Free energy of the three-state Potts ferromagnet on the triangular lattice with second neighbours

The infinite triangular lattice with second neighbours has a site at each integer (x,y). Bonds join sites that differ by (1,0), (0,1), (1,−1), (1,1), (2,−1) or (1,−2). Each site has one of the colours a, b, c, and δᵢⱼ is 1 for equal colours and 0 otherwise. The Boltzmann weight has a factor (5/4)^δᵢⱼ for each bond. Z sums these weights on a box of N sites with free boundaries. Bound p = lim (ln Z)/N, which is −βf per site.

Bounds are rounded outwards (lower ones down, upper ones up). Gaps and percentages come from the printed numbers.

The best product state found is uniform. By Gibbs–Bogoliubov, p is at least any state's entropy plus its mean log weight, here ln 3 + 2 ln(5/4), so p ≥ 1.5448.

Order the sites by y, then x, and write the weight as a product of one factor W per site, which depends on that site and on a few earlier ones, its shield. Summing over the last site turns its W into a number R(shield), and so on backwards, so each site multiplies Z by between min R and max R. Moving a positive factor from some sites in one W to their translates in another leaves p unchanged, and can make R more even. Site 0 is the origin, and its shield is the first k of 1, 2, … = (−1,0), (2,−1), (1,−1), (0,−1), (−1,−1), (1,−2), (−2,0), (3,−1), (−3,0), (2,−2). Shield states are listed up to permuting the colours.

With nothing moved, only the sites that interact with site 0 matter.
W = (5/4)^(δ₀₁ + δ₀₂ + δ₀₃ + δ₀₄ + δ₀₅ + δ₀₆). The 122 sums run from R(aabbcc) = 3×1.5625 ≈ 4.688 to R(aaaaaa) = 3.815 + 2 = 5.815.
Hence, rounding outwards, 4.687 ≤ e^p ≤ 5.815, and 1.544 ≤ p ≤ 1.761.

At k = 6, move factors from 1,3 to 0,2; 1,4 to 0,3; 1,5 to 0,4 and 2,3 to 0,1.
W = (5/4)^(δ₀₁ + δ₀₂ + δ₀₃ + δ₀₄ + δ₀₅ + δ₀₆) · (16/15)^(δ₀₂ − δ₁₃) · (29/28)^(δ₀₃ − δ₁₄) · (32/31)^(δ₀₄ − δ₁₅) · (25/24)^(δ₀₁ − δ₂₃). The 122 sums run from R(abbaac) = 1.886 + 1.550 + 1.122 = 4.558 to R(abbbbb) = 1.250 + 3.341 + 0.960 = 5.551.
Hence, rounding outwards, 4.558 ≤ e^p ≤ 5.552, and 1.516 ≤ p ≤ 1.715.

Next, arbitrary moved factors are optimized for each side separately, the lower one by a local search. The upper bound is then the Markov entropy decomposition, which replaces the entropy per site by that of a site given its shield. Gaps are relative to Δ = p − 1.5449, the gain over uniformly random states, which is 0.0526 at the midpoint of the best bounds.
k | shield states | p ≥ | p ≤ | gap/Δ | time
6 | 122 | 1.556 | 1.652 | 183% | 0.2 s
7 | 365 | 1.566 | 1.632 | 125% | 0.3 s
8 | 1,094 | 1.572 | 1.630 | 110% | 0.6 s
9 | 3,281 | 1.579 | 1.623 | 84% | 2 s
10 | 9,842 | 1.586 | 1.609 | 44% | 10 s

Adding (2,−2) at k = 10 divides the gap by 1.9, while adding (3,−1) at k = 8 removes 12% of it. The Bethe approximation, 1.5789, lies 13% of Δ below the best lower bound. At k = 7, the upper bound is 1.761 with nothing moved, no better with one-site factors, 1.637 with pairs, 1.633 with triples and 1.632 with four-site factors, as with all factors.

The local distribution that attains the k = 10 upper bound has, uncertified, ⟨δᵢⱼ⟩ = 0.485, against 0.333 in the product state. With the weight (5/4)^(δᵢⱼ) changed to w^(δᵢⱼ), w = 25/24 gives p ≤ 1.182 and w = 3/2 gives p ≤ 2.451. As p is convex in ln w, with slope 6⟨δᵢⱼ⟩, chords to p ≥ 1.586 prove 0.36 ≤ ⟨δᵢⱼ⟩ ≤ 0.80, averaged over bonds.